Lower bounds from spin-reflection positivity for a 12-site piece of the square lattice in the Hubbard model

The sites, with one orbital each, lie on a square grid:

             1
     2   3   4   5
 6   7       8   9
    10  11  12

The 13 nearest-neighbour bonds are 2–3–4–5, 6–7, 8–9, 10–11–12, 1–4, 2–7, 4–8, 5–9, 7–10 and 8–12. The Hamiltonian is H = −Σ tᵢⱼhᵢⱼ + U Σ nᵢ↑nᵢ↓, where hᵢⱼ = Σσ (c†ᵢσ cⱼσ + h.c.) hops along a bond. The hopping tᵢⱼ is 0.5 on 2–7, and 1 on the other bonds, with U = 3.

E(M) is the lowest energy of this finite lattice model with 12 electrons and Sᶻ = M, that is, with total spin at least M. We certify these energies and the spin gap.

Bounds are rounded outwards (lower ones down, upper ones up), unless marked ≈. Differences and percentages come from the printed numbers, and errors marked < are rounded up.

Sites 1, 3, 5, 7, 8 and 11 form one sublattice, against six in the other, and we start from half the difference, M = 0. Exchange particles and holes for the down spins, with a sign on one sublattice. A state becomes a 924×924 matrix W, indexed by the occupations a of six up electrons and b of six down holes. H acts as L(W) = TW + WT + D∘W, where T is the spinless hopping, ∘ multiplies entries, and D(a, b) = 18 − 3a·b. The cross term is minus a Gram matrix.

Replacing a Hermitian W by |W| can't raise that term and changes no other, so some lowest state has W₀ ⪰ 0 (Lieb). If W ≻ 0 and L(W) ⪰ eW, then E(0) tr(W₀W) = tr(W₀L(W)) ≥ e tr(W₀W). This matrix form of Barta's bound needs only 924×924 factorizations for 853,776 amplitudes. The one-electron levels are ±2.436, ±1.759, ±1.414, ±0.897, ±0.551 and ±0.334. W = 1 has L(W) = 2T, so the lowest six give e ≈ 2×(−7.391) = −14.782. The best determinant found gives −6.91559 and a converged Lanczos vector −8.09790. Errors below are measured from the latter, as shares of the correlation energy between the two, 1.18231.

The matrix exp(−βT) is a projected spin-density-wave state, and multiplying its entries by exp(−gD), a Gutzwiller factor, keeps it positive. With tr W² = 1 and δ = 10⁻⁷ added to the diagonal, the largest e and the Rayleigh quotient bracket E(0) (a dash is below −100):

β | g = 0 | g = 0.05 | g = 0.1 | g = 0.2 | g = 0.3
0.3 | [−10.4, −5.6] | [−10.8, −5.1] | [−11.2, −4.6] | [−11.9, −3.7] | [−12.5, −2.9]
0.5 | [−12.6, −6.8] | [−9.4, −6.6] | [−9.8, −6.3] | [−10.7, −5.3] | [−11.5, −4.3]
0.7 | [−45, −7.18] | [−13.9, −7.28] | [−8.95, −7.16] | [−9.9, −6.4] | [−10.8, −5.4]
1.5 | [–, −6.6] | [−50, −7.29] | [−21, −7.71] | [−9.3, −7.81] | [−9.6, −7.14]
3 | [–, −6.0] | [−67, −6.8] | [−34, −7.43] | [−17.4, −7.86] | [−14.2, −7.46]
10 | [–, −5.7] | [–, −6.6] | [–, −7.26] | [−65, −7.75] | [−54, −7.42]

The best lower bound here, at β = 0.7 and g = 0.1, errs by 72%, and the best upper bound, at β = 3 and g = 0.2, by 20%. The latter state's own lower bound is worse than that of W = 1. Lanczos vectors grown from W = 1 needn't be positive, so δ is tuned for their lower bounds.

steps | least eigenvalue of W | δ | E(0) ≥ | error | E(0) ≤ | error
4 | −0.03 | 0.1 | −11.15 | 258% | −6.612 | 126%
8 | −0.009 | 0.1 | −9.67 | 133% | −7.804 | 25%
12 | −0.004 | 0.1 | −11.35 | 275% | −8.059 | 3.3%
16 | −7×10⁻⁴ | 0.01 | −10.33 | 189% | −8.0950 | 0.25%
24 | −2×10⁻⁶ | 10⁻⁴ | −8.23 | 11% | −8.09789 | 0.00085%
32 | 10⁻⁶ | 3×10⁻⁵ | −8.131 | 2.8% | −8.09790 | <0.0009%

After 88 Lanczos steps, W's eigenvalues begin 0.733, 0.342, 0.268, 0.225 and 0.187. With δ = 10⁻⁹ it proves −8.09791 ≤ E(0) ≤ −8.09790, in 5.0 s. Other sectors go the same way.

M | size of W | free electrons | E(M) ≥ | E(M) ≤ | E(M) − E(M − 1)
0 | 924 | −14.782 | −8.0980 | −8.0979 | –
1 | 792 | −14.114 | −7.7377 | −7.7376 | [0.3602, 0.3604]
2 | 495 | −13.012 | −7.1567 | −7.1566 | [0.5809, 0.5811]
3 | 220 | −11.218 | −6.1415 | −6.1414 | [1.0151, 1.0153]
4 | 66 | −8.390 | −4.6902 | −4.6901 | [1.4512, 1.4514]
5 | 12 | −4.872 | −2.8222 | −2.8221 | [1.8679, 1.8681]
6 | 1 | 0.000 | 0.0000 | 0.0000 | [2.8221, 2.8222]

So the ground state is a singlet, and the lowest state of higher spin is 0.3602 to 0.3604 above it, against 0.668 for free electrons.